A wire network of eight cells at flux 1/4 per square

· 1 2 3 4
· 1 5 6 ·
7 8 5 · ·

Equal digits mark the unit squares of one cell, and thin wires follow the cells' outlines. With f = 1/4 flux quanta per square, bound the lowest eigenvalue λ of (−i d/ds − a)², where a is the vector potential along a wire and junctions are Kirchhoff. In a superconductor, λ sets the Little–Parks shift of Tc.

Bounds are rounded outwards (lower ones down, upper ones up). Percentages come from the printed bounds.

From the picture's lower left corner, the junctions are at A(2, 3), B(3, 3), C(4, 3), D(2, 2), E(3, 2), F(4, 2), G(1, 1), H(2, 1), I(3, 1), J(1, 0), K(2, 0). A ring of length P whose flux is δ from an integer costs at least (2πδ/P)². Share out each wire's kinetic energy among rings:

cells enclosed | wires | P | flux | level | share | share×level ≥
1 | AD AG DH GH | 6 | 1/2 | π²/36 | 2/5 | 0.109
2 | AB AD BE DE | 4 | 1/4 | π²/64 | 1/5 | 0.030
4 | CF CF′ | 4 | 1/4 | π²/64 | 3/10 | 0.046
5 | DE DH EI HK IK | 6 | 1/2 | π²/36 | 2/5 | 0.109
6 | EF EI FI | 4 | 1/4 | π²/64 | 1/5 | 0.030
7 | GJ GJ′ | 4 | 1/4 | π²/64 | 3/5 | 0.092
8 | GH GJ HK JK | 4 | 1/4 | π²/64 | 1/5 | 0.030
2, 3 | AB AD BC CF DE EF | 6 | 1/2 | π²/36 | 3/10 | 0.082
3, 4 | BC BE CF′ EF | 6 | 1/2 | π²/36 | 3/10 | 0.082
3, 6 | BC BE CF EI FI | 6 | 1/2 | π²/36 | 3/10 | 0.082
7, 8 | GH GJ′ HK JK | 6 | 1/2 | π²/36 | 3/10 | 0.082
1, 2, 5, 6 | AB AG BE EF FI GH HK IK | 12 | 3/2 | π²/144 | 1/10 | 0.006
1, 2, 5, 8 | AB AG BE EI GJ IK JK | 10 | 3/2 | π²/100 | 1/10 | 0.009
1, 5, 6, 8 | AD AG DE EF FI GJ IK JK | 12 | 3/2 | π²/144 | 1/10 | 0.006
1, 2, 3, 4, 5, 6, 7, 8 | AB AG BC CF′ FI GJ′ IK JK | 16 | 5/2 | π²/256 | 1/10 | 0.003

No wire's shares may exceed 1 in all, and each wire collects share×level from every ring through it. The phase θ is for later.

wire | cells beside it | ℓ | θ = 2πf∫x dy | share used | cost per probability
AB | 2 | 1 | 0 | 4/5 | 0.030 + 0.082 + 0.006 + 0.009 + 0.003 = 0.130
AD | 1, 2 | 1 | −π | 1 | 0.109 + 0.030 + 0.082 + 0.006 = 0.227
AG | 1 | 3 | −π | 4/5 | 0.109 + 0.006 + 0.009 + 0.006 + 0.003 = 0.133
BC | 3 | 1 | 0 | 1 | 0.082 + 0.082 + 0.082 + 0.003 = 0.249
BE | 2, 3 | 1 | −3π/2 | 1 | 0.030 + 0.082 + 0.082 + 0.006 + 0.009 = 0.209
CF | 3, 4 | 1 | −2π | 9/10 | 0.046 + 0.082 + 0.082 = 0.210
CF′ | 4 | 3 | −5π/2 | 7/10 | 0.046 + 0.082 + 0.003 = 0.131
DE | 2, 5 | 1 | 0 | 1 | 0.030 + 0.109 + 0.082 + 0.006 = 0.227
DH | 1, 5 | 1 | −π | 4/5 | 0.109 + 0.109 = 0.218
EF | 3, 6 | 1 | 0 | 1 | 0.030 + 0.082 + 0.082 + 0.006 + 0.006 = 0.206
EI | 5, 6 | 1 | −3π/2 | 1 | 0.109 + 0.030 + 0.082 + 0.009 = 0.230
FI | 6 | 2 | −2π | 4/5 | 0.030 + 0.082 + 0.006 + 0.006 + 0.003 = 0.127
GH | 1, 8 | 1 | 0 | 1 | 0.109 + 0.030 + 0.082 + 0.006 = 0.227
GJ | 7, 8 | 1 | −π/2 | 1 | 0.092 + 0.030 + 0.009 + 0.006 = 0.137
GJ′ | 7 | 3 | 0 | 1 | 0.092 + 0.082 + 0.003 = 0.177
HK | 5, 8 | 1 | −π | 1 | 0.109 + 0.030 + 0.082 + 0.006 = 0.227
IK | 5 | 2 | −3π/2 | 4/5 | 0.109 + 0.006 + 0.009 + 0.006 + 0.003 = 0.133
JK | 8 | 1 | 0 | 4/5 | 0.030 + 0.082 + 0.009 + 0.006 + 0.003 = 0.130

The cheapest wire bounds the whole, so λ ≥ 0.127, set by FI. From above, London's trial state has constant modulus. If its phase winds (1, 0, 0, 0, 1, 0, 0, 0) times around the cells, its loop currents 2πj obey Kirchhoff's equations, with lengths as resistances and winding − flux as the source:

6j₁ − j₂ − j₅ − j₈ = 1 − 1/2
−j₁ + 4j₂ − j₃ − j₅ = −1/4
−j₂ + 4j₃ − j₄ − j₆ = −1/4
−j₃ + 4j₄ = −1/4
−j₁ − j₂ + 6j₅ − j₆ − j₈ = 1 − 1/2
−j₃ − j₅ + 4j₆ = −1/4
4j₇ − j₈ = −1/4
−j₁ − j₅ − j₇ + 4j₈ = −1/4

Thus j ≈ (0.077712, −0.055920, −0.118338, −0.092084, 0.066948, −0.075347, −0.073689, −0.044757), and Σj×(right side) ≈ 0.18736. Times 4π², over the total length 26, this gives λ ≤ 0.2845. The windings (0, 0, 0, 0, 1, 0, 0, 0) give the next-lowest value, 0.3525.

Solving on each wire gives an exact count. The levels below k² number Σ⌊kℓ/π⌋ plus the negative pivots of the Hermitian matrix with diagonal Σ cot kℓ and off-diagonals −Σexp(iθ)/sin kℓ.

Here every kℓ is below π, so only the pivots count.

k | pivots, A to K | count
0.5031 | 3.70, 4.29, 2.69, 3.85, 4.62, 1.74, 3.09, 3.26, 1.43, 1.58, 0.00065 | 0
0.5032 | 3.69, 4.29, 2.69, 3.85, 4.62, 1.74, 3.09, 3.26, 1.43, 1.58, −0.0028 | 1

The count gives 0.25310 ≤ λ ≤ 0.25322. The rings reach 50% of that upper bound, and London's exceeds it by 12%.

The three methods at this and other fields:

flux f | rings' bound, best shares | λ | London's bound | windings
1/16 | 0.0221 | 0.0400 to 0.0401 | 0.0410 | (0, 0, 0, 0, 0, 0, 0, 0)
1/8 | 0.0636 | 0.131 to 0.132 | 0.164 | (0, 0, 0, 0, 0, 0, 0, 0)
3/16 | 0.0944 | 0.194 to 0.195 | 0.223 | (0, 0, 0, 0, 1, 0, 0, 0)
1/4 | 0.138 | 0.25310 to 0.25322 | 0.285 | (1, 0, 0, 0, 1, 0, 0, 0)
3/8 | 0.0958 | 0.278 to 0.279 | 0.359 | (1, 0, 1, 0, 1, 0, 0, 0)
1/2 | 0.126 | 0.295 to 0.296 | 0.450 | (1, 0, 1, 0, 1, 0, 0, 1)